Completing the square for HeH₇⁸⁺ as a hexagonal umbrella

Nucleus 1 (charge 2) is at (0,0,0); nuclei 2–7 (charge 1) are at height z = −0.48, 0.8 from the z axis, at azimuths 0°, 60°, …, 300°; nucleus 8 (charge 1) is at (0,0,0.96). They are held fixed. An electron in ℝ³, at distances r₁, …, r₈ from them, has H = −½Δ − 2/r₁ − 1/r₂ − … − 1/r₈ in atomic units. We bound its ground energy E from below by an inequality that holds point by point.

Bounds are rounded outwards (lower ones down, upper ones up). Gaps, and the percentages of them closed, come from the printed numbers.

For any real vector field F, ‖∇ψ + Fψ‖² ≥ 0 shows that E is at least the infimum of W = V + ½div F − ½|F|², V being H's potential. With unit vectors uᵢ pointing away from the nuclei, div uᵢ = 2/rᵢ. So F = 2u₁ + u₂ + u₃ + u₄ + u₅ + u₆ + u₇ + u₈ cancels V exactly, but reaches |F| = 9 far away and proves only E ≥ −40.5.

The point group C₆v makes the sites within {2–7} equivalent. The distances are
site | to 1 | to 2 | to 3 | to 4 | to 5 | to 6 | to 7 | to 8
1 | 0 | 0.933 | 0.933 | 0.933 | 0.933 | 0.933 | 0.933 | 0.96
2 | 0.933 | 0 | 0.8 | 1.39 | 1.6 | 1.39 | 0.8 | 1.65
8 | 0.96 | 1.65 | 1.65 | 1.65 | 1.65 | 1.65 | 1.65 | 0

Keep those cusps but let F = Σ fᵢuᵢ weaken with tᵢ = rᵢ/(rᵢ + 1). Then V + ½div F = Σ [(fᵢ − Zᵢ)/rᵢ + ½uᵢ·∇fᵢ], Zᵢ being the charges. Tuning the coefficients, and then searching among round ones nearby, gives
f₁ = 2 − 2.4t₁ + 1.6t₁(t₂+t₃+t₄+t₅+t₆+t₇) + 0.2t₁t₈,
f₂ = 1 − 2.3t₂ − 6.7t₂² + 0.8t₂t₁ + 3.9t₂(t₃+t₇) + 0.7t₂(t₄+t₆) − 2.8t₂t₅ + 0.5t₂t₈,
f₈ = 1 − 1.2t₈ − 2.7t₈² + 0.4t₈t₁ − 0.2t₈(t₂+t₃+t₄+t₅+t₆+t₇),
and the others by symmetry. Far away every t is 1, so Σ fᵢ = 9.4 + 6×(−0.3) + (−3.7) = 3.9 and W = −7.605. At some nearer points, in floating point, with W from the two rounded columns before it:
point | all tᵢ | all fᵢ | V + ½div F | ½F² | W
centroid | 0.19 0.46 0.46 0.46 0.46 0.46 0.46 0.55 | 2.40 0.09 0.09 0.09 0.09 0.09 0.09 −0.71 | −8.402 | 1.187 | −9.589
midway 2–3 | 0.46 0.29 0.29 0.51 0.59 0.59 0.51 0.62 | 2.99 0.63 0.63 −0.28 0.11 0.11 −0.28 −0.99 | −7.414 | 2.087 | −9.501
midway 1–2 | 0.32 0.32 0.42 0.52 0.55 0.52 0.42 0.56 | 2.67 0.55 0.11 −0.07 0.07 −0.07 0.11 −0.75 | −8.037 | 1.253 | −9.290
midway 1–8 | 0.32 0.56 0.56 0.56 0.56 0.56 0.56 0.32 | 2.97 −0.14 −0.14 −0.14 −0.14 −0.14 −0.14 0.15 | −6.274 | 2.404 | −8.678
midway 2–4 | 0.38 0.41 0.29 0.41 0.51 0.55 0.51 0.60 | 2.77 0.15 0.65 0.15 −0.03 0.15 −0.03 −0.92 | −8.077 | 1.257 | −9.334
At a nucleus W stays finite, but can depend on the direction of approach: −9.60 ± 0.16 at 1, −8.01 ± 1.24 at 2 and −8.28 ± 1.29 at 8. The lowest value that a search finds is −9.756, at the distances 0.48, 1.4, 1.4, 1.1, 0.76, 0.76, 1.1, 0.95 from the nuclei. Points prove nothing between them, so interval arithmetic covers space, up to symmetry, with about 80000 boxes, and proves W ≥ −9.76 in all of them and beyond. Hence E ≥ −9.76.

W is concave in the coefficients, so tuning them is a convex problem. The proved floors below come from unrounded coefficients, tuned with a penalty on their size and a margin far away to spare boxes; the last column is the optimum without those, on sample points and uncertified. If ten million boxes give no proof, the penalty is raised, and the table counts only the last try. Gaps are measured from the top of −9.4272 ≤ E ≤ −9.4233, which 17 Sturmian shells give in 3.1 s.
terms in fᵢ | coefficients | E ≥ | gap/(−E) | boxes | time | optimum
tᵢ | 3 | −12.3 | 31% | 2000 | 0.7 s | −12.2
up to tᵢ² | 6 | −11.2 | 19% | 100000 | 0.7 s | −11.1
up to tᵢ⁴ | 12 | −10.11 | 7.3% | 50000 | 0.5 s | −10.07
up to tᵢ², tᵢtⱼ | 15 | −9.54 | 1.2% | 1000000 | 8.5 s | −9.51
up to tᵢ³, tᵢtⱼ | 18 | −9.497 | 0.78% | 8000000 | 55 s | −9.489
up to tᵢ⁴, tᵢtⱼ, tᵢ²tⱼ, tᵢtⱼ² | 39 | −9.458 | 0.37% | 3000000 | 21 s | −9.436

From the optimum −11.1, two more powers of tᵢ close 61% of the gap, and the products tᵢtⱼ instead close 95%. Leaving out one product and its symmetric partners lowers the optimum −9.51 to −9.73 for t₁t₂ (0.933 apart), −9.66 for t₂t₈ (1.65 apart), −9.63 for t₁t₈ (0.96 apart), −9.56 for t₂t₅ (1.6 apart), −9.54 for t₂t₄ (1.39 apart) and −9.53 for t₂t₃ (0.8 apart).